Two bosons in a double well, in one dimension

Two bosons (ħ = m = 1) move in the continuum on the whole line, in the potential v(x) = −2 exp(−(x + 1)²) − 2 exp(−(x − 1)²). They have the softened dipolar repulsion w(r) = 1/(r² + 1)^(3/2). E is the lowest level, and E′ the second level.

Bounds, including those on v, orbital energies and Onsager's cost, are rounded outwards (lower ones down, upper ones up). Gaps come from the printed numbers.

Cutting the line at ±14 with Neumann conditions can only lower E, and v ≥ −0.001 outside. With one or two particles out there, their repulsion dropped and the rest bounded as below, the energy is at least −1.554 − 0.001 = −1.555 or −2 × 0.001 = −0.002. So a lower bound for |x| < 14 holds on the whole line, up to −1.555.

Inside the cuts, orbitals 1 to 7 have energies of at least −1.554, −1.013, −0.140, 0.007, 0.010, 0.065, 0.091. Dropping w gives E ≥ −2 × 1.554 = −3.108.

Onsager: w is positive definite, so the two particles with countercharges 0.8 and 0.8 at −1 and 1 have energy ≥ 0, self-terms included. In place of their repulsion, v gains 0.8w(|x + 1|) + 0.8w(|x − 1|), at a cost of ½(2 + 0.8² + 0.8²)w(0) + 0.64w(2) ≤ 1.698. The new levels inside the cuts give E ≥ −2 × 0.864 − 1.698 = −3.426, worse than dropping w.

A preliminary trial state gives E ≤ −2.71. Bazley's inequality w ≥ P[P(w + c)⁻¹P]⁻¹P − c holds for any projection P and shift c > 0. If P keeps the orbital products with energy under the cutoff −2.71 + c, all others stay at or above −2.71, and a finite matrix gives the bound. For the orbitals (1,1) alone, ⟨w⟩ ≈ 0.460 would become 1/2.755 − 0.1 ≈ 0.263 at c = 0.1. The cutoff −2.61 keeps one state and gives −2.845. The best trial state's main configurations in the first eight orbitals have these uncertified weights.
orbitals | energy | in that matrix's lowest state | in the best trial state (hard-wall orbitals)
(1,1) | −2 × 1.554 = −3.108 | 1.0000 | 0.9455
(2,2) | −2 × 1.013 = −2.026 | left out | 0.0397
(1,3) | −1.554 − 0.140 = −1.694 | left out | 0.0115
(3,3) | −2 × 0.140 = −0.280 | left out | 0.0005
(1,7) | −1.554 + 0.091 = −1.463 | left out | 0.0004
(1,5) | −1.554 + 0.010 = −1.544 | left out | 0.0003
all others | – | under 0.0005 | 0.0021

Rayleigh–Ritz with walls at ±14 gives upper bounds, and gaps are relative to w's effect, 0.392.
c | cutoff | Neumann states | lower | upper | gap | time
0.1 | −2.61 | 1 | −2.85 | −2.64 | 54% | 20 ms
1 | −1.71 | 3 | −2.727 | −2.689 | 9.7% | 20 ms
2 | −0.71 | 21 | −2.7187 | −2.7102 | 2.2% | 30 ms
3 | 0.29 | 58 | −2.7168 | −2.7136 | 0.82% | 30 ms
7 | 4.29 | 323 | −2.71578 | −2.71551 | 0.069% | 0.11 s
20 | 17.29 | 1154 | −2.7157098 | −2.7157048 | 0.0013% | 1.5 s
At the fixed cutoff 4.29, c = 0.35 gives −2.718321, c = 3.5 gives −2.716013, c = 7 gives −2.715777 and c = 7.7 gives only the omitted states' 4.29 − 7.7 = −3.41. Altogether −2.7157098 ≤ E ≤ −2.7157048.

The same method encloses the other states.
state | bound without w (inside the cuts) | main orbitals and weight | lower | upper | minus E
second level | −2.567 | (1,2), 96% | −2.0512416 | −2.0512318 | [0.6644632, 0.6644780]
third level | −2.026 | (2,2), 85% | −1.678670 | −1.678657 | [1.0370348, 1.0370528]

Other repulsions give:
w | E | E′ − E
0.1/(r² + 1)^(3/2) | [−3.06228, −3.06227] | [0.55253, 0.55255]
0.25/(r² + 1)^(3/2) | [−2.99681, −2.99678] | [0.56952, 0.56959]
0.5/(r² + 1)^(3/2) | [−2.89452, −2.89447] | [0.59972, 0.59985]
1.5/(r² + 1)^(3/2) | [−2.56926, −2.56918] | [0.72650, 0.72680]